Ground-state bootstrap of a Kerr oscillator with one-photon driving

A bosonic mode a has, with no cut-off on the number of quanta,
  H = a†²a² − 3(a† + a) − (a†²a + a†a²).
Bound its lowest eigenvalue E₀ on both sides.

Bounds, including derived ones, are rounded outwards (lower ones down, upper ones up). Widths and growth factors come from the printed numbers, and keep two significant digits.

Means are taken in a ground state, averaged over complex conjugation, so they are real. The equation of motion is
  [a, H] = 2a†a² − 2a†a − a² − 3
For y(m, n) = ⟨a†ᵐaⁿ⟩, stationarity is the recursion
  2(m − n) y(m + 1, n + 1) − (m − 2n) y(m + 1, n) − (2m − n) y(m, n + 1) + (m − n)(m + n − 1) y(m, n) + n(n + 2) y(m, n − 1) − m(m + 2) y(m − 1, n) = 0
Some of its first cases, as ⟨[O, H]⟩ = 0, are
  O = a: 2⟨a†a²⟩ − ⟨a²⟩ − 2⟨a†a⟩ − 3 = 0
  O = a²: 4⟨a†a³⟩ − 2⟨a³⟩ − 4⟨a†a²⟩ + 2⟨a²⟩ − 8⟨a⟩ = 0
  O = a†a²: 2⟨a†²a³⟩ − 3⟨a†²a²⟩ + 2⟨a†a²⟩ + 3⟨a²⟩ − 8⟨a†a⟩ = 0
  O = a³: 6⟨a†a⁴⟩ − 3⟨a⁴⟩ − 6⟨a†a³⟩ + 6⟨a³⟩ − 15⟨a²⟩ = 0
No operator lowers the ground energy, so ⟨O†[H, O]⟩ ≥ 0:
  O = a: −2⟨a†²a²⟩ + 3⟨a†a²⟩ + 3⟨a⟩ ≥ 0
  O = a†: 2⟨a†²a²⟩ − 3⟨a†a²⟩ + 4⟨a†a⟩ − 7⟨a⟩ ≥ 0
  O = a†a: ⟨a†a²⟩ + 3⟨a⟩ ≥ 0
  O = a²: −4⟨a†³a³⟩ + 6⟨a†²a³⟩ − 2⟨a†²a²⟩ + 8⟨a†a²⟩ ≥ 0
  O = a†²: 4⟨a†³a³⟩ − 6⟨a†²a³⟩ + 26⟨a†²a²⟩ − 36⟨a†a²⟩ + 32⟨a†a⟩ − 36⟨a⟩ + 4 ≥ 0

For a short certificate, H equals −12.62 + v†Gv, where the positive pivots of G's Gaussian elimination show that it is a sum of squares:
  v = (a², a†a, a, a†, 1), G = [0.255, 0, −0.847, 0, 0.758; 0, 0.745, 0.686, −0.839, −2.6; −0.847, 0.686, 3.504, −0.758, −5.05; 0, −0.839, −0.758, 0.951, 2.889; 0.758, −2.6, −5.05, 2.889, 11.669], pivots ≈ 0.26, 0.75, 0.059, 0.0025, 0.0086
So E₀ ≥ −12.62.

By themselves, squares O†O with O above degree 2 add nothing, since their leading terms can't cancel. They count in the rows that impose both ⟨O†O⟩ ≥ 0 and ⟨O†[H, O]⟩ ≥ 0. The table has the least and greatest ⟨H⟩ that the constraints allow, for all O up to a degree, from exactly checked semidefinite duals. The width between them is relative to 0.517, the best upper bound's gain over the best coherent state, whose energy is about −12.087.

constraints | free moments | lower | upper | width | seconds
squares only | 8 | −12.60430 | none | — | 0.02
both, degree 2 | 7 | −12.60430 | −12.498 | 0.21 | 0.04
both, degree 3 | 10 | −12.603757410 | −12.60375708 | 6.4×10⁻⁷ | 0.06

A trial state with 70 oscillator states gives E₀ ≤ −12.603757406. With constraints left out at degree 3, each bound's distance from the opposite end of the best interval, [−12.603757410, −12.603757406], grows by the factor in brackets:

restriction | lower | upper
O above degree 2 only annihilates | −12.60407 (×78000) | −12.6014 (×7100)
O above degree 2 has at most one creation operator | −12.60393 (×43000) | −12.60303 (×2200)
⟨O†[H, O]⟩ ≥ 0 only to degree 2, stationarity kept | −12.603805 (×12000) | −12.60333 (×1300)
⟨O†O⟩ only to degree 2 | −12.60404 (×71000) | −12.6004 (×10000)

With ⟨H⟩ at most the trial state's energy, the constraints bound other means, beside uncertified values.

mean of | certified at degree 3 | an optimum with squares only
a†a | [3.88448, 3.88449] | 3.88
a†²a² | [13.32767, 13.32768] | 13.33
a† + a | [3.88981, 3.88982] | 3.89
a†² + a² | [6.98602, 6.98603] | 6.98

The best coherent state, rounded to a = 1.9, gives E₀ ≤ −12.085. The ratio ⟨a†²a²⟩/⟨a†a⟩² is in [0.8832, 0.8833], so the number distribution is narrower than Poisson's. The variance of a + a† is in [0.6242, 0.6244], below the vacuum's 1.